A one-dimensional complex ABCD with contact forces

The real line holds one particle A of mass 3 and charge −1, one particle B of mass 1 and charge 1, one particle C of mass 9 and charge 1 and one particle D of mass 1 and charge 6. H = Σpᵢ²/2mᵢ + Σgᵢⱼδ(xᵢ − xⱼ) over six pairs (ħ = 1), with the charges' products g(AB) = −1, g(AC) = −1, g(AD) = −6, g(BC) = 1, g(BD) = 6 and g(CD) = 6. Is ABCD stable, and where is the bottom E of its spectrum?

Decimal bounds, including those on the binding energy, are rounded outwards (lower ones down, upper ones up). Percentages come from the printed bounds.

A pair of reduced mass μ has the cusp exp(−κ|x|), with κ = −μg: κ(AB) = 1 × 3/4 = 3/4, κ(AC) = 1 × 9/4 = 9/4, κ(AD) = 6 × 3/4 = 9/2, κ(BC) = −1 × 9/10 = −9/10, κ(BD) = −6 × 1/2 = −3 and κ(CD) = −6 × 9/10 = −27/5. So AB is bound at −½ × 3/4 × 1 = −3/8, AC is bound at −½ × 9/4 × 1 = −9/8 and AD is bound at −½ × 9/2 × 6 = −27/2.

Hall–Post: the internal kinetic energy is the sum of the pairs' relative ones with weights (mᵢ + mⱼ)/14, and each weight divides that pair's energy. Dropping the BC, BD and CD repulsion leaves E ≥ −(3/8)/(2/7) − (9/8)/(6/7) − (27/2)/(2/7) = −399/8 = −49.8750.

Barta: E is at least the least Hψ/ψ of any positive ψ. The product ψ of the six cusps cancels every δ, and decays in each gap at the rate a = Σκ of the pairs spanning it. With vᵢ = −∂ᵢ ln ψ/mᵢ, the twelve orderings up to reflection have
ordering | a | v | Hψ/ψ = −Σ½mv²
ABCD | 15/2, 57/20, −39/10 | −5/2, 93/20, 3/4, −39/10 | −12129/400
ABDC | 15/2, 57/20, −81/20 | −5/2, 93/20, 69/10, −9/20 | −17961/400
ACBD | 15/2, −21/20, −39/10 | −5/2, 19/20, 57/20, −39/10 | −10041/400
ACDB | 15/2, −21/20, −63/20 | −5/2, 19/20, 21/10, −63/20 | −8241/400
ADBC | 15/2, −27/5, −81/20 | −5/2, 129/10, −27/20, −9/20 | −37761/400
ADCB | 15/2, −27/5, −63/20 | −5/2, 129/10, −1/4, −63/20 | −39129/400
BACD | −63/20, 57/20, −39/10 | 63/20, −2, 3/4, −39/10 | −8439/400
BADC | −63/20, 57/20, −81/20 | 63/20, −2, 69/10, −9/20 | −14271/400
BCAD | −63/20, −27/5, −39/10 | 63/20, 1/4, −1/2, −39/10 | −5289/400
BDAC | −63/20, −21/20, −81/20 | 63/20, −21/10, 1, −9/20 | −3831/400
CABD | −81/20, −21/20, −39/10 | 9/20, −1, 57/20, −39/10 | −5631/400
CBAD | −81/20, −27/5, −39/10 | 9/20, 27/20, −1/2, −39/10 | −3921/400
The least value, in ADCB, proves E ≥ −39129/400 = −97.8225. The rate between AD and BC is −27/5, so ψ is not normalizable and is no trial state.

The v need not be a gradient. Squaring ∂ᵢ + mᵢvᵢ proves E ≥ −max Σ½mv² whenever the separation speeds of two neighbours, before and after their exchange, add up to at least −2g: 2 for AB, 2 for AC, 12 for AD, −2 for BC, −12 for BD and −12 for CD. The optimum rounds to this, with v reversed and negated in mirror images.
ordering | v | Σ½mv²
ABCD | −1.67, 3.35, 0.2, −0.19 | 9.99265
ABDC | −1.15, 3.31, 0.44, −0.04 | 7.5658
ACBD | −1.76, 0.32, 2.6, −0.19 | 8.50525
ACDB | −2.59, 0.87, 0, 0 | 13.4682
ADBC | −1.5, 4.5, 0, 0 | 13.5
ADCB | −1.5, 4.5, 0, 0 | 13.5
BACD | 0, −2.6, 0.86, −0.01 | 13.46825
BADC | 0, −1.5, 4.5, 0 | 13.5
BCAD | 0, −0.01, −1.47, 4.53 | 13.50225
BDAC | −0.01, −4.53, 1.47, 0.01 | 13.5023
CABD | −0.48, −0.01, 4.05, 0.36 | 9.303
CBAD | 0, 0, −1.5, 4.5 | 13.5
In BADC, for instance, BA has −1.5 + 4.46 = 2.96 with ABDC, AD has 6 + 6 = 12 with BDAC and DC has −4.5 − 0.87 = −5.37 with BACD. Hence E ≥ −13.5023.

For an upper bound, let the rate in a gap depend freely on the two groups that it separates: a = 4.5 for A–BCD, 0.01 for B–ACD, 0.01 for C–ABD, 4.5 for D–ABC, 4.5 for AB–CD, 4.5 for AC–BD and 0.01 for AD–BC.
ordering | probability | v | Σ½mv² | contacts Σga
ABCD | under 0.0001 | −1.5, 0, 0, 4.5 | 13.50 | −4.5 + 4.5 + 27 = 27
ABDC | 0.0004 | −1.5, 0, 4.49, 1/900 | 13.46 | −4.5 + 27 + 0.06 = 22.56
ACBD | under 0.0001 | −1.5, 0, 0, 4.5 | 13.50 | −4.5 + 4.5 + 27 = 27
ACDB | 0.0004 | −1.5, 0, 4.49, 0.01 | 13.46 | −4.5 + 27 + 0.06 = 22.56
ADBC | 0.1664 | −1.5, 4.49, 0, 1/900 | 13.46 | −27 + 0.06 + 0.01 = −26.93
ADCB | 0.1664 | −1.5, 4.49, 0, 0.01 | 13.46 | −27 + 0.06 + 0.01 = −26.93
BACD | 0.0004 | −0.01, −449/300, 0, 4.5 | 13.49 | −0.01 − 4.5 + 27 = 22.49
BADC | 0.1664 | −0.01, −449/300, 4.49, 1/900 | 13.44 | −0.01 − 27 + 0.06 = −26.95
BCAD | 0.1664 | −0.01, 0, −449/300, 4.5 | 13.49 | 0.01 − 0.01 − 27 = −27
BDAC | 0.1664 | −0.01, −4.49, 449/300, 1/900 | 13.44 | 0.06 − 27 − 0.01 = −26.95
CABD | 0.0004 | −1/900, −449/300, 0, 4.5 | 13.49 | −0.01 − 4.5 + 27 = 22.49
CBAD | 0.1664 | −1/900, 0, −449/300, 4.5 | 13.49 | 0.01 − 0.01 − 27 = −27
The unrounded entries give E ≤ −13.4266, and sums of 3, 8 and 24 such functions give −13.4769, −13.4837 and −13.4968 (1.0 s).

Against E ≤ −27/2, the energy of separated fragments, relative gaps are 269% for Hall–Post, 625% for Barta and 0.0067% for the unrounded v, whose bound is −13.5009 (30 ms). Dropping the BC repulsion costs less than 0.002. Dropping the BD repulsion lowers that to −13.912. Dropping the CD repulsion lowers that to −14.857.

The same bound on the fragments gives thresholds of at least −13.5009 for B + ACD, at least −13.5001 for C + ABD, −27/2 for AD + BC, at least −1.2933 for D + ABC, −9/8 for AC + BD, −3/8 for AB + CD and 0 for A + BCD. The upper bound is not below the value for B + ACD, so stability is left open, but the binding energy cannot exceed 0.0009.